Lowest level of a polyomino of 16 squares with attractive walls

· · · A B · · ·
· · · C D E F G
· · H I J · K ·
L M N O P · · ·

In the union of these 16 unit squares, a particle has the energy ∫|∇ψ|² + ∮αψ², so that ∂ψ/∂n + αψ = 0 on the boundary. Here α = −1 on every wall. Bound the lowest eigenvalue λ, in the continuum. Then bound the probabilities of some well-occupied squares.

Bounds, including those on probabilities, are rounded outwards (lower ones down, upper ones up). Gaps and the probabilities' ranges come from the printed bounds.

A constant ψ gives λ ≤ (−1×26)/16 = −13/8. Along a straight run of squares, the energy per unit probability is at least the lowest level of an interval with the same length and end coefficients.

direction | runs | length | α at the ends | level ≥
along x | AB | 2 | −1, −1 | −1.440
along x | CDEFG, LMNOP | 5 | −1, −1 | −1.026
along x | HIJ | 3 | −1, −1 | −1.170
along x | K | 1 | −1, −1 | −2.383
along y | ACIO, BDJP | 4 | −1, −1 | −1.067
along y | E, G, L, M | 1 | −1, −1 | −2.383
along y | FK, HN | 2 | −1, −1 | −1.440

No square's two runs are cheaper than K's, so slicing gives λ ≥ −3.823.

From above, try a piecewise bilinear ψ with these corner values:

 ·  ·  ·  0  0  0  ·  ·  ·
 ·  ·  ·  0  0  0  0  0  0
 ·  ·  1  0  0  0  0  0  0
17  6  1  0  0  0  0  0  ·
17  6  2  1  0  0  ·  ·  ·

Summed over A to P, ∫|∇ψ|² = (0 + 0 + 0 + 0 + 0 + 0 + 0 + 6 + 0 + 0 + 0 + 726 + 124 + 12 + 4 + 0)/6 = 436/3 and ∫ψ² = (0 + 0 + 0 + 0 + 0 + 0 + 0 + 12 + 0 + 0 + 0 + 5124 + 568 + 42 + 4 + 0)/36 = 2875/18. The integral of ψ² is 1828/3 where α = −1. So λ ≤ −8352/2875 ≤ −2.905.

Hersch's method gives each shared edge its own number p, and adds p∫ψ² over that edge to the energy on one side and −p∫ψ² on the other, which changes nothing in total. Each square then separates into intervals with these Robin coefficients at their ends (α at walls), and λ is at least the lowest square's level. The table gives each interval's two coefficients and its ground state, with rounded constants and coordinates measured within the square, and adds up the exact levels, each rounded down.

square | x ends: ground state | y ends: ground state | level ≥
A | (−1, −0.89): cosh(1.49(1−x) − 0.69) | (0.61, −1): cosh(1.07y + 0.65) | −2.235 − 1.138 = −3.373
B | (0.89, −1): cosh(1.02x + 1.4) | (−0.97, −1): cosh(1.53y − 0.75) | −1.036 − 2.341 = −3.377
C | (−1, −1.36): cosh(1.73x − 0.66) | (0.58, −0.61): cosh(0.623y + 1.7) | −2.982 − 0.388 = −3.370
D | (1.36, −2.31): cosh(2.32x + 0.67) | (1.57, 0.97): cos(1.43y − 0.83) | −5.391 + 2.041 = −3.350
E | (2.31, −1.11): sinh(0.996x + 0.46) | (−1, −1): cosh(1.54y − 0.77) | −0.992 − 2.383 = −3.375
F | (1.11, −1): sinh(0.983x + 1.4) | (−1, −1): cosh(1.54y − 0.77) | −0.967 − 2.383 = −3.350
G | (1, −1): exp(x) | (−1, −1): cosh(1.54y − 0.77) | −1.000 − 2.383 = −3.383
H | (−1, −0.65): cosh(1.40(1−x) − 0.50) | (0.04, −1): cosh(1.19y + 0.034) | −1.959 − 1.416 = −3.375
I | (0.65, −1.74): cosh(1.79x + 0.38) | (0.9, −0.58): sinh(0.427y + 0.52) | −3.191 − 0.183 = −3.374
J | (1.74, −1): sinh(0.900x + 0.57) | (0.99, −1.57): cosh(1.60y + 0.72) | −0.811 − 2.562 = −3.373
K | (−1, −1): cosh(1.54x − 0.77) | (−1, 1): exp(−y) | −2.383 − 1.000 = −3.383
L | (−1, 1): exp(−x) | (−1, −1): cosh(1.54y − 0.77) | −1.000 − 2.383 = −3.383
M | (−1, 1.07): sinh(0.989(1−x) + 1.6) | (−1, −1): cosh(1.54y − 0.77) | −0.979 − 2.383 = −3.362
N | (−1.07, −0.47): cosh(1.38(1−x) − 0.35) | (−1, −0.04): cosh(1.21(1−y) − 0.033) | −1.914 − 1.465 = −3.379
O | (0.47, −0.97): cosh(1.06x + 0.47) | (−1, −0.9): cosh(1.50(1−y) − 0.69) | −1.132 − 2.248 = −3.380
P | (0.97, −1): cosh(1.00x + 2.0) | (−1, −0.99): cosh(1.54(1−y) − 0.76) | −1.010 − 2.369 = −3.379

Hence λ ≥ −3.383, set by G, K and L. Subdividing tightens this. Each row below uses the optimal p on its grid for the lower bound, and Rayleigh–Ritz with piecewise biquadratic functions for the upper one. Graded parts grow as 1:3:5:… from both ends.

parts per side | numbers p | functions | lower | upper | gap/(−upper) | time
1 | 19 | 91 | −3.380 | −3.359 | 0.63% | 10 ms
2 equal | 102 | 309 | −3.3683 | −3.3613 | 0.21% | 30 ms
4 graded | 460 | 1129 | −3.3632 | −3.3618 | 0.042% | 80 ms
8 graded | 1944 | 4305 | −3.36208 | −3.36193 | 0.0045% | 0.3 s
16 graded | 7984 | 16801 | −3.361983 | −3.361946 | 0.0011% | 1.5 s

Add a potential ±v where the ground state has probability P. As a trial state it gives λ(±v) ≤ λ ± vP, so with λ ≤ −3.361946, Hersch's lower bounds on λ(+v) and λ(−v) confine P.

place | v | λ(+v) ≥ | λ(−v) ≥ | proved range of P | best trial state
L | 0.2 | −3.361092 | −3.540051 | 0.4% to 89.1% | 87.9%
M | 2 | −3.361092 | −3.676336 | 0.04% to 15.8% | 10.4%